An off-centre donor in a parabolic well and a perpendicular magnetic field

The confinement has ω_z = 0.5, and B = 0.2 lies along z. In effective atomic units and without spin, H = ½(p + A)² + 0.125(z − 2)² − 1/r, with A = (−0.1y, 0.1x, 0). Enclose E, the lowest level with L_z = m = −2, in the 3D continuum.

Bounds, including intermediate ones, are rounded outwards (lower ones down, upper ones up). Gaps and percentages come from the printed numbers.

In this sector H = H₀ − 1/r with H₀ = ½p² + 0.005ρ² + 0.125z² − ½z + 0.3, where ρ² = x² + y². Its transverse frequency is 0.1. Its spectrum in the sector starts at E₀ = 3·0.1 + 0.5·0.5 − 0.2 = 0.35.

Dropping the harmonic terms leaves the Coulomb level n = 3, so E ≥ −1/18 − 0.2. By the diamagnetic inequality, 0.465(p + A)² − 1/r ≥ −0.5/0.93. The rest of H is at least 0.0731, so E ≥ −0.4646. The tangent 0.005ρ² ≥ 0.1519 − 1.155/ρ² turns |m| = 2 into 1.3 and n into 2.3, so dropping the well in z, E ≥ −0.1427. Giving 0.195p² to the attraction puts its level n = 3 at −(1/18)/0.39. Then H₀ − 0.195p² starts at 0.55·√0.61 − 0.2 ≥ 0.2295. Together, E ≥ 0.0870. From above, the trial function r² e^(−λr) with nℓ = 3d has ⟨H⟩ = 0.5λ² − (1/3)λ + 0.3 + 0.31/λ², and λ = 0.98 gives E ≤ 0.7764.

To prove E ≥ ε, show that H − ε has no negative eigenvalue. For a share t of the kinetic energy, write H − ε = [t(p² + λ²)/2 − 1/r] + W. The bracket is diagonal in the Sturmians, which are Coulomb functions with the common exponent λ and ⟨1/r⟩ = 1. Its entries are tλn − 1, with n = radial nodes + ℓ + 1, so only the first few are negative. If W ≥ 0, then W ≥ WP(PWP)⁻¹PW for any projector P (Aronszajn), and with P on a few Sturmians that leaves a finite matrix. For one function φ, with w = ⟨s, Wφ⟩ on each Sturmian s, the determinant changes sign, so that one negative eigenvalue is lifted, if ⟨φ, Wφ⟩ + Σw²/(tλn − 1) < 0. Sturmians left out of a table have w = 0.

Take t = 0.3, λ = 1 and ε = 0.11. Then H₀ − 0.15p² starts at 0.55·√0.7 − 0.2 ≥ 0.26016. That is at least ε + tλ²/2 = 0.26, so W ≥ 0. For the single Sturmian φ with nℓ = 3d,
  Wφ = [2.1/r − 0.31 + 0.005ρ² + 0.125z² − ½z]φ.
The table has each operator's element between s and φ at λ = 1. By scaling, w is their sum with the weights −0.31, 0.005, 0.125 and −0.5, plus 2.1 for s = φ.
s (nℓ) | overlap | ρ² | z² | z | w | tλn − 1 | w²/(tλn − 1)
3d | 3 | 36 | 6 | 0 | 2.100 | −0.1 | −44.10
4d | −√6/2 | −18√6 | −3√6 | 0 | −0.7593 | 0.2 | 2.883
4f | 0 | 0 | 0 | 2√6 | −2.449 | 0.2 | 29.99
5d | 0 | 36√21/7 | 6√21/7 | 0 | 0.6088 | 0.5 | 0.7413
5f | 0 | 0 | 0 | −√3 | 0.8660 | 0.5 | 1.500
5g | 0 | −30√7/7 | 30√7/7 | 0 | 1.361 | 0.5 | 3.705
6d | 0 | −9√14/7 | −3√14/14 | 0 | −0.1243 | 0.8 | 0.019
6g | 0 | 3√70/7 | −3√70/7 | 0 | −0.4303 | 0.8 | 0.2314
The last column and ⟨φ, Wφ⟩ = 2.100 add up to −2.9 < 0. That lifts the bracket's only negative entry, so E ≥ 0.11.

A mixture φ = Σ c·s does better, at t = 0.21, λ = 1.2 and ε = 0.131. Then H₀ − 0.105p² starts at 0.55·√0.79 − 0.2 ≥ 0.28885. That covers ε + tλ²/2 = 0.2822. With ⟨X⟩ for ⟨s, Xφ⟩ at λ = 1.2,
  w = ⟨s, Wφ⟩ = 0.948·n·c − 0.551⟨1⟩ + 0.005⟨ρ²⟩ + 0.125⟨z²⟩ − 0.5⟨z⟩.
s (nℓ) | c | ⟨1⟩ | ⟨ρ²⟩ | ⟨z²⟩ | ⟨z⟩ | w | tλn − 1 | w²/(tλn − 1)
3d | 4 | 11.02 | 108.8 | 18.14 | 6.804 | 4.713 | −0.244 | −91.03
4d | −1 | −7.4158 | −164.56 | −27.427 | −8.3333 | 0.2096 | 0.008 | 5.492
4f | 2 | 6.6667 | 69.444 | 34.722 | 17.775 | −0.2894 | 0.008 | 10.47
5d | 0 | 1.55902 | 121.370 | 20.2283 | 4.45435 | 0.04919 | 0.26 | 0.0093
5f | 0 | −2.3570 | −73.657 | −36.828 | −10.704 | 1.679 | 0.26 | 10.84
5g | 0 | 0 | −39.64 | 39.64 | 12.86 | −1.673 | 0.26 | 10.77
6d | 0 | 0 | −45.23 | −7.539 | −0.9092 | −0.7139 | 0.512 | 0.9954
6f | 0 | 0 | 34.72 | 17.36 | 2.083 | 1.302 | 0.512 | 3.311
6g | 0 | 0 | 21.854 | −21.854 | −4.0663 | −0.5893 | 0.512 | 0.6783
6h | 0 | 0 | −31.06 | 31.06 | 0 | 3.727 | 0.512 | 27.13
7d | 0 | 0 | 6.819 | 1.137 | 0 | 0.1762 | 0.764 | 0.041
7f | 0 | 0 | −6.339 | −3.170 | 0 | −0.4279 | 0.764 | 0.2397
7g | 0 | 0 | −3.973 | 3.973 | 0 | 0.4768 | 0.764 | 0.2976
7h | 0 | 0 | 8.965 | −8.965 | 0 | −1.076 | 0.764 | 1.515
Here Σ cw = 18.06 and the last column sums to −19.24. Their total is negative, so E ≥ 0.131.

Now P takes all Sturmians with n ≤ N. The upper bound is Rayleigh–Ritz's in the same shells, with its own λ, and both are checked in interval arithmetic.
N | functions | λ | t | lower | upper | gap/binding | seconds, given λ
3 | 1 | 1 | 0.3 | 0.110 | 0.78 | 3.3 | 0.01
4 | 3 | 1.2 | 0.21 | 0.136 | 0.28 | 0.72 | 0.02
5 | 6 | 1 | 0.26 | 0.1428 | 0.223 | 0.40 | 0.01
7 | 15 | 1.5 | 0.1436 | 0.1471 | 0.167 | 0.099 | 0.04
9 | 28 | 1.2 | 0.1991 | 0.14876 | 0.1527 | 0.020 | 0.03
12 | 55 | 1.5 | 0.1423 | 0.149148 | 0.14981 | 0.0033 | 0.09
16 | 105 | 2 | 0.088 | 0.1492378 | 0.149257 | 9.6e-5 | 0.1
22 | 210 | 2.5 | 0.05897 | 0.1492414 | 0.14924286 | 7.3e-6 | 0.3
30 | 406 | 2.5 | 0.058 | 0.1492427226 | 0.1492427245 | 9.5e-9 | 0.4
The binding energy obeys 0.2007572755 ≤ E₀ − E ≤ 0.2007572774, and relative gaps use its lower end. The earlier lower bounds fall short of the best upper one by 202% (free atom), 306% (diamagnetic inequality), 145% (tangent), 31% (shared kinetic energy), 20% (one-function projection) and 9.1% (mixture).

Keeping only the lowest angular momenta, at N = 16 and the same λ, with t searched afresh:
max ℓ | its weight in ψ at N = 30 (uncertified) | lower | upper
2 | 0.5497 | 0.052 | 0.75
3 | 0.3636 | 0.112 | 0.247
4 | 0.0111 | 0.1400 | 0.209
5 | 0.0540 | 0.1423 | 0.181
6 | 0.0121 | 0.1477 | 0.161

The best Ritz function's moments (uncertified), with the first trial's in brackets, are ⟨1/r⟩ ≈ 0.215 (0.327), ⟨ρ²⟩ ≈ 22.7 (12.5), ⟨z²⟩ ≈ 4.67 (2.08) and ⟨z⟩ ≈ 1.92 (0).

Other levels, bounded the same way:
sector | level | lower | upper | level − E ≥ | ≤
m = 0 | 1 | −0.11639 | −0.11638 | −0.26564 | −0.26562
m = −1 | 1 | 0.09093 | 0.09096 | −0.05832 | −0.05828
m = −3 | 1 | 0.18061 | 0.18062 | 0.03136 | 0.03138

Varying B:
B | E₀ | binding at least | at most
0.07 | 0.285 | 0.13814 | 0.13816
0.14 | 0.32 | 0.17646 | 0.17647
0.2 | 0.35 | 0.20075 | 0.20076
0.28 | 0.39 | 0.22660 | 0.22661